Matching powers in a factorization for a sech-type well in three-dimensional hyperbolic space

(a) A particle in three-dimensional hyperbolic space of curvature −1 has H = −∇² + V with V = −15 sech²r + 17 sech⁴r − (73/4) sech⁶r + (15/4) sech⁸r − (9/4) sech¹⁰r (ħ²/2m = 1), where r is the distance from a fixed point. E₀ is its lowest energy. Choose the factorization so as to cancel as much of V as possible. Does it give E₀ exactly?
(b) As in (a), with V = −24 sech²r + (137/4) sech⁴r − (53/2) sech⁶r + (33/4) sech⁸r − (9/4) sech¹⁰r.
(c) As in (a), with V = −30 sech²r + (193/4) sech⁴r − (69/2) sech⁶r + (45/4) sech⁸r − (9/4) sech¹⁰r.

Bounds are rounded outwards (lower ones down, upper ones up). Gaps and percentages come from the rounded numbers as printed.

(a) The ground state has no node, so work among radial states. Here ∇²ψ = ψ″ + 2ψ′ coth r, with weight sinh²r. Put y = sech²r ∈ (0, 1], so that y′ = −2y tanh r, tanh²r = 1 − y and V = −15y + 17y² − 73y³/4 + 15y⁴/4 − 9y⁵/4.

For real W(r), integrating ‖ψ′ + Wψ‖² by parts gives H = A†A + U, with A = d/dr + W and U = V + div W − W², where div W = W′ + 2W coth r. As A†A ≥ 0, E₀ ≥ inf U, and a number lies under U if the difference can be written with no negative term. Take W = (k + by + ay²) tanh r, and cancel the coefficients in U of
  y⁵: a² − 9/4 = 0, take a = 3/2
  y⁴: −a² + 2ab + 15/4 = 3b + 3/2 = 0, so b = −1/2
  y³: −2ab + 2ak + b² + 5a − 73/4 = 3k − 9 = 0, so k = 3

With W = (3 − y/2 + 3y²/2) tanh r,
  div W = 6 + 3y − 9y²/2 + 15y³/2 and W² = 9 − 12y + 49y²/4 − 43y³/4 + 15y⁴/4 − 9y⁵/4
  U = y²/4 − 3
  U + 3 = y²/4 ≥ 0
so E₀ ≥ −3, though not with equality, as U isn't constant.

It pays to cancel less. For W = (59/20 − y/2 + 3y²/2) tanh r,
  div W = 59/10 + 59y/20 − 9y²/2 + 15y³/2 and W² = 3481/400 − 4661y/400 + 241y²/20 − 53y³/5 + 15y⁴/4 − 9y⁵/4
  U = −1121/400 − 159y/400 + 9y²/20 − 3y³/20
  U + 35/12 = 137/1200 − 159y/400 + 9y²/20 − 3y³/20 = (y − 2/3)²(1/4 − 3y/20) + 11/3600 + y/400 ≥ 0
so E₀ ≥ −35/12 > −2.917.

Upper bound. The mean energy of any trial state is at least E₀. Take ψ = φ = sech³r, so that ψ′/φ = −3 tanh r. Averaging over the normalized φ², ⟨yⁿ⁺¹⟩/⟨yⁿ⟩ = 2(n + 2)/(2n + 7), so ⟨y⟩ = 4/7, ⟨y²⟩ = 8/21, ⟨y³⟩ = 64/231, ⟨y⁴⟩ = 640/3003 and ⟨y⁵⟩ = 512/3003. Then
  kinetic = ⟨9 − 9y⟩ = 9 − 36/7 = 27/7
  potential = ⟨−15y + 17y² − 73y³/4 + 15y⁴/4 − 9y⁵/4⟩ = −60/7 + 136/21 − 1168/231 + 800/1001 − 384/1001 = −1556/231
and E₀ ≤ 27/7 − 1556/231 = −95/33 < −2.878.

So −2.917 ≤ E₀ ≤ −2.878, a gap of 1.0% of the binding energy (3.90 below the continuum at 1). Numerically (uncertified) E₀ ≈ −2.8999. On the same scale the lower bounds −3.000 and −2.917 miss it by 2.6% and 0.44%, and the upper by 0.56%.

(b) Put y = sech²r ∈ (0, 1], so that y′ = −2y tanh r, tanh²r = 1 − y and V = −24y + 137y²/4 − 53y³/2 + 33y⁴/4 − 9y⁵/4.

Take W = (k + by + ay²) tanh r, and cancel the coefficients in U of
  y⁵: a² − 9/4 = 0, take a = 3/2
  y⁴: −a² + 2ab + 33/4 = 3b + 6 = 0, so b = −2
  y³: −2ab + 2ak + b² + 5a − 53/2 = 3k − 9 = 0, so k = 3

With W = (3 − 2y + 3y²/2) tanh r,
  div W = 6 + 3y − 9y² + 15y³/2 and W² = 9 − 21y + 25y² − 19y³ + 33y⁴/4 − 9y⁵/4
  U = y²/4 − 3
  U + 3 = y²/4 ≥ 0
so E₀ ≥ −3, though not with equality, as U isn't constant.

It pays to cancel less. For W = (89/30 − 2y + 3y²/2) tanh r,
  div W = 89/15 + 89y/30 − 9y² + 15y³/2 and W² = 7921/900 − 18601y/900 + 743y²/30 − 189y³/10 + 33y⁴/4 − 9y⁵/4
  U = −2581/900 − 329y/900 + 29y²/60 − y³/10
  U + 1417/480 = 607/7200 − 329y/900 + 29y²/60 − y³/10 = (y − 5/12)²(2/5 − y/10) + (107/7200)(1 − y) ≥ 0
so E₀ ≥ −1417/480 > −2.953.

Upper bound. Take ψ = φ = (sech r)^(5/2), so that ψ′/φ = −(5/2) tanh r. Averaging over the normalized φ², ⟨yⁿ⁺¹⟩/⟨yⁿ⟩ = (2n + 3)/(2(n + 3)), so ⟨y⟩ = 1/2, ⟨y²⟩ = 5/16, ⟨y³⟩ = 7/32, ⟨y⁴⟩ = 21/128 and ⟨y⁵⟩ = 33/256. Then
  kinetic = ⟨25/4 − 25y/4⟩ = 25/4 − 25/8 = 25/8
  potential = ⟨−24y + 137y²/4 − 53y³/2 + 33y⁴/4 − 9y⁵/4⟩ = −12 + 685/64 − 371/64 + 693/512 − 297/1024 = −6175/1024
and E₀ ≤ 25/8 − 6175/1024 = −2975/1024 < −2.905.

So −2.953 ≤ E₀ ≤ −2.905, a gap of 1.2% of the binding energy (3.92 below the continuum at 1). Numerically (uncertified) E₀ ≈ −2.9228. On the same scale the lower bounds −3.000 and −2.953 miss it by 2.0% and 0.77%, and the upper by 0.45%.

(c) Put y = sech²r ∈ (0, 1], so that y′ = −2y tanh r, tanh²r = 1 − y and V = −30y + 193y²/4 − 69y³/2 + 45y⁴/4 − 9y⁵/4.

Take W = (k + by + ay²) tanh r, and cancel the coefficients in U of
  y⁵: a² − 9/4 = 0, take a = 3/2
  y⁴: −a² + 2ab + 45/4 = 3b + 9 = 0, so b = −3
  y³: −2ab + 2ak + b² + 5a − 69/2 = 3k − 9 = 0, so k = 3

With W = (3 − 3y + 3y²/2) tanh r,
  div W = 6 + 3y − 12y² + 15y³/2 and W² = 9 − 27y + 36y² − 27y³ + 45y⁴/4 − 9y⁵/4
  U = y²/4 − 3
  U + 3 = y²/4 ≥ 0
so E₀ ≥ −3, though not with equality, as U isn't constant.

It pays to cancel less. For W = (89/30 − 3y + 22y²/15) tanh r,
  div W = 89/15 + 89y/30 − 179y²/15 + 22y³/3 and W² = 7921/900 − 23941y/900 + 7988y²/225 − 5963y³/225 + 2464y⁴/225 − 484y⁵/225
  U = −2581/900 − 389y/900 + 733y²/900 − 299y³/450 + 269y⁴/900 − 89y⁵/900
  U + 59/20 = (1 − y)[(y − 1/2)²[(89/900)(y − 91/178)² + 41941/138840] + 1/4160 + y/312 + 5y²/468] ≥ 0
so E₀ ≥ −59/20 = −2.95.

Upper bound. Take ψ = φ = (sech r)^(9/4), so that ψ′/φ = −(9/4) tanh r. Averaging over the normalized φ², ⟨yⁿ⁺¹⟩/⟨yⁿ⟩ = (4n + 5)/(4n + 11), so ⟨y⟩ = 5/11, ⟨y²⟩ = 3/11, ⟨y³⟩ = 39/209, ⟨y⁴⟩ = 663/4807 and ⟨y⁵⟩ = 1547/14421. Then
  kinetic = ⟨81/16 − 81y/16⟩ = 81/16 − 405/176 = 243/88
  potential = ⟨−30y + 193y²/4 − 69y³/2 + 45y⁴/4 − 9y⁵/4⟩ = −150/11 + 579/44 − 2691/418 + 29835/19228 − 4641/19228 = −107769/19228
and E₀ ≤ 243/88 − 107769/19228 < −2.843.

So −2.950 ≤ E₀ ≤ −2.843, a gap of 2.7% of the binding energy (3.94 below the continuum at 1). Numerically (uncertified) E₀ ≈ −2.9369. On the same scale the lower bounds −3.000 and −2.950 miss it by 1.6% and 0.33%, and the upper by 2.4%.